Quantum free energy of three quartic wells in a row at T = 1/2

With ħ and Boltzmann's constant 1, H = (p_x² + p_y² + p_z²)/2 + V on the whole of space, and V = −x² − xy − y² − yz − z² + x⁴ + y⁴ + z⁴. Bound F = −T ln Z, where Z = tr e^(−H/T).

Bounds are rounded outwards (lower ones down, upper ones up), and the gaps between them come from the printed numbers, unless stated otherwise.

Take a Gaussian state centred at 0 with covariances [11/30, 1/10, 1/30; 1/10, 2/5, 1/10; 1/30, 1/10, 11/30] in position and [6/7, −1/7, 0; −1/7, 6/7, −1/7; 0, −1/7, 6/7] in momentum. By Wick, ⟨x⁴⟩ = 121/300, ⟨y⁴⟩ = 12/25, ⟨z⁴⟩ = 121/300, ⟨x²⟩ = 11/30, ⟨xy⟩ = 1/10, ⟨y²⟩ = 2/5, ⟨yz⟩ = 1/10 and ⟨z²⟩ = 11/30, so ⟨H⟩ = 9/7 + 121/300 + 12/25 + 121/300 − 11/30 − 1/10 − 2/5 − 1/10 − 11/30 = 1301/1050. The covariances' product has eigenvalues (n + ½)² = (11 − √2)/35, 2/7, (11 + √2)/35, and those Bose occupations give the entropy S = Σ[(n + 1)ln(n + 1) − n ln n] ≈ 0.5870. Any state has ⟨H⟩ − TS ≥ F (Gibbs–Bogoliubov), so F ≤ 0.9456.

Oscillator states |n,m,l⟩ of frequencies 3/2, 3/2 and 3/2 have ⟨H⟩ = (2/3)n² + (2/3)m² + (2/3)l² + (3/4)n + (3/4)m + (3/4)l + 9/8, whose lowest values are 1.125, 2.542, 2.542, 2.542, 3.958, 3.958, 3.958. By Peierls's inequality their Boltzmann factors sum to at most Z, so all those with n, m, l ≤ 9 together give F ≤ 1.0390.

From below, V = (5/7)x² − xy + y² − yz + (5/7)z² − 121/49 + P with P = (x² − 6/7)² + (y² − 1)² + (z² − 6/7)² ≥ 0. Dropping P lowers every level, and leaves a harmonic well with floor −121/49, Hessian [10/7, −1, 0; −1, 2, −1; 0, −1, 10/7] and ω² = (12 − √102)/7, 10/7, (12 + √102)/7. The floor plus Σ T ln(2 sinh(ω/2T)), about −2.4694 + 0.0430 + 0.5496 + 0.8739, gives F ≥ −1.0029.

Another split, picked for its gap in a larger basis, is V = 3x² − xy + 3y² − yz + 3z² − 12 + P with P = (x² − 2)² + (y² − 2)² + (z² − 2)². Now keep P, and let Π project on the harmonic well's states of few quanta. The levels of ΠHΠ bound F from above. Replacing P by the smaller PΠ(ΠPΠ)⁻¹ΠP (Bazley–Fox) bounds it from below, and changes only finitely many harmonic levels, so the rest sum exactly. Gaps are relative to the estimated mean energy above V's minimum, Δ ≈ 3.29.
quanta | states | F ≥ | F ≤ | gap/Δ | time
1 | 4 | −4.549 | 1.433 | 182% | 0.01 s
2 | 10 | −2.558 | 0.930 | 106% | 0.01 s
3 | 20 | −0.642 | 0.832 | 45% | 0.02 s
4 | 35 | 0.536 | 0.765 | 7.0% | 0.04 s
6 | 84 | 0.716 | 0.733 | 0.52% | 0.1 s
8 | 165 | 0.7239 | 0.7261 | 0.067% | 0.3 s
11 | 364 | 0.72478 | 0.72492 | 0.0043% | 1 s
14 | 680 | 0.7248285 | 0.7248372 | 0.00026% | 3 s
With 84 states the first levels lie in [0.884, 0.889], [1.56, 1.62], [2.21, 2.25], [2.68, 2.71], [2.69, 2.76], [3.28, 3.33], [3.70, 3.74]. With the first split, 84 states would leave an unrounded gap of 13% of Δ. That split's harmonic bound beats the first row's lower bound.

These are the bounds on F over a range of temperatures, with each simple method's parameters chosen anew.
T | harmonic: F ≥ | 680 states | Gaussian: F ≤ | Peierls: F ≤
1 | −2.043 | [−0.012, −0.011] | 0.345 | 0.387
1/2 | −1.003 | [0.724, 0.725] | 0.946 | 1.039
1/4 | −0.734 | [0.870, 0.871] | 1.038 | 1.123
1/8 | −0.670 | [0.885, 0.886] | 1.042 | 1.124